Bounding an observable with 2-RDM conditions: one C–O π bond and two lone pairs of propiolactone

Propiolactone (C₃H₄O₂, SMILES O=C1CCO1, with its heavy atoms numbered from the left). Its heavy atoms lie in the xy plane. Bond lengths in Å: O1–C2 1.19. We keep 6 electrons in 6 localized RHF/6-31G orbitals, and freeze the other 32. Filled in the mean field: 1 = sp(O1), 2 = πz(O1–C2), 3 = p(O1). Empty: 4 = πz*(O1–C2), 5 = outer p(O1), 6 = outer sp(O1). Outer orbitals lie beyond the valence shells.

H = Σ h_pq E_pq + ½ Σ (pq|rs)(E_pq E_rs − δ_qr E_ps), where E_pq = a_p†a_q + b_p†b_q, and a and b annihilate up and down electrons. Our bounds are for this finite model, defined by these rounded integrals, with h_pq = h_qp, (pq|rs) = (qp|rs) = (rs|pq) and all others zero. Repulsion integrals under 8 were replaced by their mean field. All energies are in millihartree.
h11 = −4142, h22 = −3429, h33 = −3696, h44 = −2452, h55 = −2037, h66 = −2130, h15 = 224, h16 = 725, h24 = −727, h35 = 701, h36 = −214, h56 = −39
(11|11) = 881, (11|22) = 604, (11|33) = 700, (11|44) = 464, (11|55) = 609, (11|66) = 709, (22|22) = 598, (22|33) = 588, (22|44) = 513, (22|55) = 507, (22|66) = 516, (33|33) = 726, (33|44) = 471, (33|55) = 610, (33|66) = 590, (44|44) = 548, (44|55) = 414, (44|66) = 408, (55|55) = 575, (55|66) = 520, (66|66) = 637
(12|12) = 72, (13|13) = 101, (14|14) = 46, (15|15) = 40, (16|16) = 147, (23|23) = 28, (24|24) = 150, (25|25) = 13, (26|26) = 22, (34|34) = 12, (35|35) = 125, (36|36) = 38, (46|46) = 13, (56|56) = 57
(11|15) = −65, (11|16) = −217, (11|24) = 199, (11|35) = −160, (11|36) = 47, (11|56) = 32, (22|15) = −34, (22|16) = −114, (22|24) = 102, (22|35) = −119, (22|36) = 35, (33|15) = −45, (33|16) = −151, (33|24) = 148, (33|35) = −167, (33|36) = 50, (44|15) = −22, (44|16) = −74, (44|24) = −16, (44|35) = −85, (44|36) = 26, (55|13) = 40, (55|15) = −37, (55|16) = −114, (55|24) = 122, (55|35) = −117, (55|36) = 36, (55|56) = 28, (66|13) = −39, (66|15) = −42, (66|16) = −149, (66|24) = 148, (66|35) = −114, (66|36) = 32, (66|56) = −8
(12|14) = 54, (12|26) = −8, (12|46) = −13, (13|15) = −23, (13|36) = −14, (13|56) = 59, (14|26) = −9, (14|46) = −9, (15|16) = 35, (15|24) = −22, (15|35) = 37, (15|36) = 18, (16|24) = −74, (16|35) = 95, (16|36) = −37, (16|56) = −10, (23|34) = 16, (24|35) = −63, (24|36) = 19, (24|56) = 9, (26|46) = 14, (35|36) = −28

We want two-sided bounds on A = E53, the one-electron density matrix element between p(O1) and outer p(O1), in the lowest singlet. Which conditions matter for it? The variational 2-RDM (two-electron reduced density matrix) lower bound, or bootstrap, is a semidefinite program. Its unknowns are the one- and two-body moments (expectation values), and it minimizes ⟨H⟩ under conditions that the true state meets. The moments that it finds, the minimizer, need not be those of any state. They can be taken real, and averaged over spin rotations and the changes of orbitals' signs that leave H unchanged. We start with the sum rules ⟨N⟩ = 6, ⟨E_pq N⟩ = 6⟨E_pq⟩ and ⟨S²⟩ = 0, and with ⟨O†O⟩ ≥ 0 for every O that removes two electrons (the P condition), adds two (Q) or moves one (G). To bound A, we minimize ⟨A⟩ or ⟨−A⟩ instead, with the ceiling ⟨H⟩ ≤ −13223.17, which is just above the energy of multireference CISD (up to two electrons moved from 222000 or 202200). We build several such CI states with the help of the exact eigenvector, and pick one with a small error. At each step we try further conditions, going on to larger ones, up to a limit, if none gains much. We shortlist them by their results, and from that list keep the cheapest that narrows the range at least two thirds as much as the best. Tables also give the gain in the energy bound.

For orbital 1, say, α1 = a1†a1, β1 = b1†b1, α1′ = 1 − α1, n1 = E11, m1 = 2 − n1, S1 is its spin, and z1 and s1 project on zero and single occupation. A configuration lists the number of electrons in each orbital. We compare with a trial state, here the lowest singlet eigenvector, at −13223.602. Its main configurations, with their weights rounded down, are 222000 96.5%, 202200 2.0%, 121011 0.23%, 112101 0.21%, 211110 0.20%, 212100 0.19%. Numbers are computed in floating point unless they are called proved. Proved bounds are rounded outwards. Unproved energies and gains can be off by 1 in their last digit, as we round them so that they add up. Working uses the printed numbers, an expectation value given without working uses the unrounded moments, and a 0 may be a small number rounded.

The trial state has ⟨A⟩ = −0.0026. Adding λA to H, made Hermitian, would change its energy by λ⟨A⟩ − ½χλ² to second order, with χ = 0.677 per hartree. So actual states with a small extra energy g can shift ⟨A⟩ by about √(2χg). P, Q and G bound the energy by −13225.985, which is g = 2.815 below the ceiling, and that suggests a range of ±0.0617. Diagonalizing H + λA for all λ shows that actual singlet states within that g shift it by −0.0618 and +0.0617 at most.

Step 1. The range is −0.0647 to 0.0587, a width of 0.1234. We always look at the end that is further from the trial state's value. Here that is the lower end, the minimizer of ⟨A⟩. We show a few of the moments, rounded, in units of 10⁻⁵. We mostly pick ones that differ a lot from the trial state's, or that A or a test below depends on.
moment | meaning | trial state | minimizer
n4 | electrons in πz*(O1–C2) | 4897 | 5332
z1 | sp(O1) empty | 257 | 374
m2n4 | holes in πz(O1–C2) times electrons in πz*(O1–C2) | 8943 | 9968
S3·S4 | spin correlation of p(O1) and πz*(O1–C2) | 2 | −146
S4·S5 | spin correlation of πz*(O1–C2) and outer p(O1) | −2 | 128
E53 | an electron from p(O1) to outer p(O1) | −260 | −6470
E51E63 | electrons from sp(O1) to outer p(O1) and from p(O1) to outer sp(O1) | 2266 | 1285
Against the trial state, the minimizer changes the terms of H that move no electrons by +7.18. Among the others, it saves most on moving two electrons from sp(O1) and p(O1) to outer p(O1) and outer sp(O1) (−1.24), then a pair from πz(O1–C2) to πz*(O1–C2) (−1.18), then an electron from πz(O1–C2) to πz*(O1–C2) (−1.15).
With K = n4 + n5 + n6 electrons excited, ⟨K(K − 1)⟩/⟨K⟩ would be 1 for double excitations alone. It is 1.01 in the trial state and 1.30 in the minimizer, whose excitations come in larger bunches.

In the first two steps we search separately for broken equations ⟨[H, E_pq]⟩ = 0, and may reserve a numbered test for one of them, even if other kinds of test promise more. To find the other numbered tests, we scan thousands of simple inequalities at the minimizer, and pick a few that it breaks, favouring short ones with a large estimated gain.

(1) An eigenstate's energy doesn't change to first order when p(O1) is rotated into outer p(O1), so ⟨[H, E53]⟩ = 0. We write out the commutator's largest terms, with the moments as plain numbers, and add the others last.
⟨[H, E53]⟩ = ⟨1525 E53 − 252 E42 + 238 m2 − 170 n4 + 50 E53² + 37 E61E53 + 297 m1 + …⟩ = 1525(−0.0647) − 252(−0.06936) + 238(0.0532) − 170(0.05332) + 50(−0.08145) + 37(−0.09965) + 297(0.01091) + (−7.896) ≈ −90.007, which is impossible.

(2) X = α1′ + β2′ − β4 takes integer values, so X(X − 1) ≥ 0.
⟨½X(X − 1)⟩ = ⟨β4 + α1′β2′ − α1′β4 − β2′β4⟩ = 2666 + 179 − 224 − 2658 = −37, which is impossible. The trial state gives 11.4.

Erdahl's T2 condition is ⟨O†O + OO†⟩ ≥ 0 for any sum O of products of a creator followed by two annihilators. The three-body terms cancel.
(3) This tests the amplitude for moving an electron from outer p(O1) to outer sp(O1) with the T2 operators u = b1†a1a6 and v = b6†a5a6, writing (u,v) for ⟨u†v + vu†⟩.
(u,u) = ⟨α1β1′α6 + α1′β1α6′⟩ = ⟨α1′ − α1′β1′ − α1′α6 + β1′α6⟩ = 546 − 374 − 509 + 334 = −3, which is already impossible
(v,v) = ⟨α5α6β6′ + α5′α6′β6⟩ = ⟨β6 + α5α6 − α5β6 − α6β6⟩ = 541 + 111 − 188 − 317 = 147
(u,v) = ⟨−a1†b6†b1a5⟩ = −80
For O = 2u + v, (O,O) = 4(−3) + 147 + 4(−80) = −185, which is impossible. The trial state gives 115.

T1 is like T2, but for products of three annihilators. Braces limit O to some orbitals. Three sets in braces give the orbitals for each of O's three factors. Doublet or quartet limits O to that spin. We can ask that a few orbitals have a positive reduced density matrix, with only the electron numbers and spins that the other orbitals can complete. Its higher moments are new unknowns, shared with any other condition on those orbitals. The Brillouin conditions are ⟨[H, E_pq]⟩ = 0, which holds in any eigenstate. The stability condition is ⟨[O†, [H, O]]⟩ ≥ 0 for every combination O of the E_pq, which keeps N and S and so can't lower the energy.
A condition's cost is its number of Lagrange multipliers: one for an equation or inequality, and r(r + 1)/2 for each spin block with r rows, which makes 2034 for P, Q and G.
To search for good orbitals for a type of condition, we estimate the gains of many choices for the end that we look at, solve with up to three of the most promising, and list the best for that end. Other candidates may just take the orbitals of a numbered test. In all we solve with 17 conditions, and list 10.
condition | cost | energy gain | least ⟨A⟩ | greatest ⟨A⟩ | width
(1) alone | 1 | 0.000 | −0.0195 | 0.0138 | 0.0333
(3) with any coefficients | 3 | 0.050 | −0.0641 | 0.0582 | 0.1223
Brillouin conditions | 15 | 0.000 | −0.0086 | 0.0031 | 0.0117
T1 on {1,2,4} | 37 | 0.299 | −0.0613 | 0.0554 | 0.1167
(2) for every choice of orbitals | 60 | 0.024 | −0.0644 | 0.0585 | 0.1229
density matrix of {1,5,6} | 105 | 0.120 | −0.0633 | 0.0573 | 0.1206
density matrix of {1,2,4} | 105 | 0.446 | −0.0595 | 0.0537 | 0.1132
T2 on {1,2,4,6}†{2}{1,2,4} | 246 | 0.464 | −0.0593 | 0.0535 | 0.1128
quartet T2 on {1,2,3,6}†{1,4,6}{2,4,6} | 300 | 0.500 | −0.0590 | 0.0530 | 0.1120
stability condition | 666 | 0.000 | −0.0647 | 0.0587 | 0.1234
The Brillouin conditions close 0% of the energy gap, but 91% of the range. We keep (1) alone.

Step 2. We look at the lower end, the minimizer of ⟨A⟩. The unit is now 10⁻⁴.
moment | meaning | trial state | minimizer
m2 | holes in πz(O1–C2) | 481 | 620
n4 | electrons in πz*(O1–C2) | 490 | 622
S4·S5 | spin correlation of πz*(O1–C2) and outer p(O1) | 0 | 15
E42 | an electron from πz(O1–C2) to πz*(O1–C2) | −511 | −1121
E53 | an electron from p(O1) to outer p(O1) | −26 | −195
⟨K(K − 1)⟩/⟨K⟩ is 1.23, against 1.01 in the trial state.

(4) An eigenstate's energy doesn't change to first order when πz(O1–C2) is rotated into πz*(O1–C2), so ⟨[H, E42]⟩ = 0.
⟨[H, E42]⟩ = ⟨720 E42 − 118 E42² − 274 E61 + 59 m2n4 − 101 m2 − 265 E42n4 + 204 z2 + …⟩ = 720(−0.1121) − 118(−0.3001) − 274(0.0249) + 59(0.1115) − 101(0.062) − 265(0.0222) + 204(0.025) + 0.26 ≈ −52.33, which is impossible.

(5) The spin of πz*(O1–C2) can couple to outer p(O1) only while that holds one electron, and S4·S5 is −¾ in a singlet and ¼ in a triplet. So S4·S5 ≤ ¼ s5.
⟨¼ s5 − S4·S5⟩ = ¼(42) − 15 = −4.5, which is impossible. The trial state gives 13.1.

A triangle inequality says that the probabilities of an occupation pattern on three spin orbitals and of its opposite have a nonnegative sum.
We solve with 14 conditions, and list 8.
condition | cost | energy gain | least ⟨A⟩ | greatest ⟨A⟩ | width
(4) alone | 1 | 0.000 | −0.0133 | 0.0075 | 0.0208
Brillouin conditions | 15 | 0.000 | −0.0086 | 0.0031 | 0.0117
density matrix of {4,5} | 15 | 0.001 | −0.0195 | 0.0138 | 0.0333
T2 on {2,4} | 39 | 0.020 | −0.0195 | 0.0137 | 0.0332
T1 on {1,4}{2,4}{1,2,6} | 130 | 0.382 | −0.0182 | 0.0127 | 0.0309
quartet T2 on {1,2,4,6} | 300 | 0.646 | −0.0175 | 0.0118 | 0.0293
all triangle inequalities | 440 | 0.042 | −0.0194 | 0.0137 | 0.0331
stability condition | 666 | 0.000 | −0.0195 | 0.0138 | 0.0333
We keep the Brillouin conditions.

Step 3. We look at the lower end, the minimizer of ⟨A⟩.
moment | meaning | trial state | minimizer
m2 | holes in πz(O1–C2) | 481 | 753
z1 | sp(O1) empty | 26 | 42
m2n4 | holes in πz(O1–C2) times electrons in πz*(O1–C2) | 894 | 1438
E53 | an electron from p(O1) to outer p(O1) | −26 | −86
E42² | a pair from πz(O1–C2) to πz*(O1–C2) | −2833 | −3554
⟨K(K − 1)⟩/⟨K⟩ is 1.30, against 1.01 in the trial state.

(6) This tests the amplitude for moving a pair from sp(O1) to πz*(O1–C2) with the T1 operators u = a2a4b4, v = a2a5b5 and w = a1b1a2.
(u,u) = ⟨α2α4β4 + α2′α4′β4′⟩ = ⟨α2′ − α2′α4 − α2′β4 + α4β4⟩ = 377 − 376 − 343 + 344 = 2
(v,v) = ⟨α2α5β5 + α2′α5′β5′⟩ = ⟨α2′ − α2′α5 − α2′β5 + α5β5⟩ = 377 − 23 − 14 + 21 = 361
(w,w) = ⟨α1β1α2 + α1′β1′α2′⟩ = ⟨1 − α1′ − β1′ − α2′ + α1′β1′ + α1′α2′ + β1′α2′⟩ = 10000 − 59 − 59 − 377 + 42 + 21 + 24 = 9592
(u,v) = ⟨a5†b5†b4a4⟩ = 39
(u,w) = ⟨a4†b4†b1a1⟩ = −362
(v,w) = ⟨a5†b5†b1a1⟩ = 1
For O = 20u − 2v + w, (O,O) = 400(2) + 4(361) + 9592 − 80(39) + 40(−362) − 4(1) = −5768, which is impossible. The trial state gives 4184.

(7) W = S1·S6 − S1·S4 vanishes unless sp(O1) has an unpaired electron. If only orbital 6 has one too, W ≥ −¾, and if only 4 has, W ≥ −¼. If both have, W is 0 in the quartet and ±½√3 in the doublets. So, rounding down, W ≥ −⅞ s1.
⟨⅞ s1 + S1·S6 − S1·S4⟩ = ⅞(34) + (−27) − 9 = −6.25, which is impossible. The trial state gives 12.2.

We solve with 22 conditions, and list 10. From a long list like this one we also drop some at random, but never the best of all for that end.
condition | cost | energy gain | least ⟨A⟩ | greatest ⟨A⟩ | width
(6) alone | 1 | 0.137 | −0.0083 | 0.0031 | 0.0114
(6) with any coefficients | 6 | 0.429 | −0.0082 | 0.0028 | 0.0110
T2 on {2,4} | 39 | 0.020 | −0.0086 | 0.0031 | 0.0117
density matrix of {1,4,6} | 105 | 0.178 | −0.0083 | 0.0030 | 0.0113
(7) for every choice of orbitals | 120 | 0.019 | −0.0085 | 0.0031 | 0.0116
density matrices of {1,2,4}, {1,2,6} and {1,4,6} | 315 | 0.475 | −0.0081 | 0.0026 | 0.0107
doublet T2 on {1,2,3,6}†{1,2,4}{1,2,4} | 666 | 0.580 | −0.0078 | 0.0026 | 0.0104
T1 on {1,2,4,5,6} | 875 | 1.000 | −0.0071 | 0.0020 | 0.0091
doublet T2 on {1,2,4,6}†{1,2,4}{1,2,4,6} | 1830 | 0.810 | −0.0075 | 0.0025 | 0.0100
quartet T2 on {1,2,4,5}†{1,3,4,5,6}{2,3,4,5,6} | 1830 | 1.363 | −0.0064 | 0.0013 | 0.0077
We keep quartet T2 on {1,2,4,5}†{1,3,4,5,6}{2,3,4,5,6}.

Step 4. We look at the upper end, the minimizer of ⟨−A⟩. The unit is now 10⁻⁵.
moment | meaning | trial state | minimizer
m2 | holes in πz(O1–C2) | 4808 | 3630
n4 | electrons in πz*(O1–C2) | 4897 | 3715
m3n5 | holes in p(O1) times electrons in outer p(O1) | 1314 | 1954
E53 | an electron from p(O1) to outer p(O1) | −260 | 133
E53² | a pair from p(O1) to outer p(O1) | −8647 | −11063

(8) This tests the amplitude for moving an electron from sp(O1) to p(O1) with the T1 operators u = a1a4a6, v = a3a4a5 and w = a1a4a5.
(u,u) = ⟨α1α4α6 + α1′α4′α6′⟩ = ⟨α1′ − α1′α4 − α1′α6 + α4α6⟩ = 539 − 96 − 445 + 63 = 61
(v,v) = ⟨α3α4α5 + α3′α4′α5′⟩ = ⟨α3′ − α3′α4 − α3′α5 + α4α5⟩ = 686 − 104 − 600 + 79 = 61
(w,w) = ⟨α1α4α5 + α1′α4′α5′⟩ = ⟨α1′ − α1′α4 − α1′α5 + α4α5⟩ = 539 − 96 − 135 + 79 = 387
(u,v) = ⟨a1†a6†a5a3⟩ = 12
(u,w) = ⟨−a6†a5α1′ + a6†a5α4⟩ = −112 + (−6) = −118
(v,w) = ⟨−a3†a1 + a3†a1α4 + a3†a1α5⟩ = −(−20) + (−1) + (−149) = −130
For O = 3u + 3v + 2w, (O,O) = 9(61) + 9(61) + 4(387) + 18(12) + 12(−118) + 12(−130) = −114, which is impossible. The trial state gives 72.

T2′ extends T2 by letting each of its two squares add its own single annihilators, on any of the same orbitals, to O.
We solve with 20 conditions, and list 10.
condition | cost | energy gain | least ⟨A⟩ | greatest ⟨A⟩ | width
(8) alone | 1 | 0.008 | −0.0064 | 0.0013 | 0.0077
quartet T2 on {1,3,5,6} | 300 | 0.093 | −0.0064 | 0.0011 | 0.0075
all triangle inequalities | 440 | 0.000 | −0.0064 | 0.0013 | 0.0077
density matrix of {1,3,5,6} | 860 | 0.342 | −0.0060 | 0.0006 | 0.0066
T1 on {1,2,3,5,6} | 875 | 0.160 | −0.0063 | 0.0010 | 0.0073
density matrices of {1,2,5,6} and {1,3,5,6} | 1720 | 0.386 | −0.0059 | 0.0006 | 0.0065
T2 on {1,3,5,6}†{1,3,6}{1,3,5,6} | 2130 | 0.118 | −0.0063 | 0.0011 | 0.0074
all of T1 | 2695 | 0.306 | −0.0059 | 0.0008 | 0.0067
T2 on {1,3,5,6}†{1,2,3,5,6}{1,2,3,5,6} | 5870 | 0.145 | −0.0063 | 0.0010 | 0.0073
T2′ on {1,2,3,5,6}†{2,4,5,6}{1,2,3,4,5,6} | 17363 | 0.822 | −0.0051 | −0.0001 | 0.0050
We keep T2′ on {1,2,3,5,6}†{2,4,5,6}{1,2,3,4,5,6}.

For comparison, we add whole conditions to P, Q and G in place of ours.
condition | cost | energy gap | width | width with the Brillouin conditions too
all of T1 | 2695 | 0.736 | 0.0795 | 0.0068
all of T2′ | 30201 | 0.069 | 0.0521 | 0.0043

For the conditions that we kept, the Lagrange multipliers write A and −A as constants plus terms with nonnegative expectation values (sum-of-squares certificates, too long to print). Rounding them and the trial state, checking in exact arithmetic and rounding the result outwards proves −0.0052 ≤ ⟨A⟩ ≤ −0.0001.